Slicing a valley into transverse oscillators

(a) A particle in two dimensions has H = −∇² + V with V = x⁴/2 + 2x + (2x² + 1/2)²y² (ħ²/2m = 1). E₀ is its lowest energy. Bound E₀ from below by solving for y at fixed x, and from above by a trial state.
(b) As in (a), with V = x⁴/2 + 3x + (2x² + 1/2)²y².

Bounds are rounded outwards (lower ones down, upper ones up). Gaps and percentages come from the rounded numbers as printed.

(a) At fixed x the y oscillator has energy at least 2x² + 1/2. So E₀ is at least the lowest level of a particle on the line, for which now V = x⁴/2 + 2x² + 2x + 1/2. For real W(x), integrating ‖ψ′ + Wψ‖² by parts gives H = A†A + U, with A = d/dx + W and U = V + W′ − W². As A†A ≥ 0, E₀ ≥ inf U, and a number lies under U if the difference can be written with no negative term.

With W = ax, U = x⁴/2 + (2 − a²)x² + 2x + a + 1/2, and inf U is largest near a = 1.03. For W = x,
  W′ = 1 and W² = x²
  U = x⁴/2 + x² + 2x + 3/2
  U − 2/3 = x⁴/2 + x² + 2x + 5/6 = (1/2)(x² − 1/2)² + (3/2)(x + 2/3)² + 1/24 ≥ 0
so E₀ ≥ 2/3 > 0.66.

With W = bx + a, U = x⁴/2 + (2 − b²)x² + (2 − 2ab)x − a² + b + 1/2, and inf U is largest near a = 0.635 and b = 1.57. For W = 8x/5 + 3/5,
  W′ = 8/5 and W² = 64x²/25 + 48x/25 + 9/25
  U = x⁴/2 − 14x²/25 + 2x/25 + 87/50
  U − 38/25 = x⁴/2 − 14x²/25 + 2x/25 + 11/50 = (1/2)(x² − 3/5)² + (1/25)(x + 1)² ≥ 0
so E₀ ≥ 38/25 = 1.52.

With W = kx² + bx + a, U = (1/2 − k²)x⁴ − 2bkx³ + (−2ak − b² + 2)x² + (−2ab + 2k + 2)x − a² + b + 1/2, and inf U is largest near a = 0.576, b = 1.49 and k = −0.203. For W = −5x²/24 + 3x/2 + 7/12,
  W′ = 3/2 − 5x/12 and W² = 25x⁴/576 − 5x³/8 + 289x²/144 + 7x/4 + 49/144
  U = 263x⁴/576 + 5x³/8 − x²/144 − x/6 + 239/144
  U − 8/5 = (x + 1)²[(263/576)(x − 83/263)² + 41/8416] + (1/16)(x + 1/6)² + 11/1440 ≥ 0
so E₀ ≥ 8/5 = 1.6.

Upper bound, in the plane. Under ψ², let x and y be independent Gaussians with variances α and β, and means x₀ and 0. The Gaussian has ⟨H⟩ = 1/(4α) + 1/(4β) + x₀⁴/2 + 3x₀²α + 3α²/2 + 2x₀ + β(4x₀⁴ + 24x₀²α + 2x₀² + 12α² + 2α + 1/4), and α = 1/5, β = 2/5 and x₀ = −3/10 give E₀ ≤ 5/4 + 5/8 − 9639/20000 + 2218/3125 < 2.11.

So 1.60 ≤ E₀ ≤ 2.11, a gap of 15% of the zero-point energy (3.35). Numerically (uncertified) E₀ ≈ 1.851. On the same scale the lower bounds 0.66, 1.52 and 1.60 miss it by 36%, 9.9% and 7.5%, and the upper by 7.7%. The problem on the line has its level near 1.719, so slicing causes 53% of the best lower bound's miss.

(b) At fixed x the y oscillator has energy at least 2x² + 1/2. So E₀ is at least the lowest level of a particle on the line, for which now V = x⁴/2 + 2x² + 3x + 1/2.

With W = ax², U = (1/2 − a²)x⁴ + 2x² + (2a + 3)x + 1/2, and inf U is largest near a = −0.707. For W = −x²/2,
  W′ = −x and W² = x⁴/4
  U = x⁴/4 + 2x² + 2x + 1/2
  U = 2(x + 1/2)² + x⁴/4 ≥ 0
so E₀ ≥ 0.

With W = bx + a, U = x⁴/2 + (2 − b²)x² + (3 − 2ab)x − a² + b + 1/2, and inf U is largest near a = 0.924 and b = 1.62. For W = 13x/8 + 7/8,
  W′ = 13/8 and W² = 169x²/64 + 91x/32 + 49/64
  U = x⁴/2 − 41x²/64 + 5x/32 + 87/64
  U − 1 = x⁴/2 − 41x²/64 + 5x/32 + 23/64 = (1/2)(x² − 3/4)² + (5/64)(x + 1)² + x²/32 ≥ 0
so E₀ ≥ 1.

With W = kx² + bx + a, U = (1/2 − k²)x⁴ − 2bkx³ + (−2ak − b² + 2)x² + (−2ab + 2k + 3)x − a² + b + 1/2, and inf U is largest near a = 0.852, b = 1.46 and k = −0.280. For W = −x²/4 + 3x/2 + 7/8,
  W′ = 3/2 − x/2 and W² = x⁴/16 − 3x³/4 + 29x²/16 + 21x/8 + 49/64
  U = 7x⁴/16 + 3x³/4 + 3x²/16 − x/8 + 79/64
  U − 11/9 = 7x⁴/16 + 3x³/4 + 3x²/16 − x/8 + 7/576 = (7/16)(x² + 6x/7 − 1/6)² + x²/84 ≥ 0
so E₀ ≥ 11/9 > 1.22.

Upper bound, in the plane. The Gaussian has ⟨H⟩ = 1/(4α) + 1/(4β) + x₀⁴/2 + 3x₀²α + 3α²/2 + 3x₀ + β(4x₀⁴ + 24x₀²α + 2x₀² + 12α² + 2α + 1/4), and α = 1/4, β = 1/4 and x₀ = −1/2 give E₀ ≤ 1 + 1 − 19/16 + 15/16 = 7/4 = 1.75.

So 1.22 ≤ E₀ ≤ 1.75, a gap of 13% of the zero-point energy (4.02). Numerically (uncertified) E₀ ≈ 1.444. On the same scale the lower bounds 0.00, 1.00 and 1.22 miss it by 36%, 11% and 5.6%, and the upper by 7.6%. The problem on the line has its level near 1.299, so slicing causes 65% of the best lower bound's miss.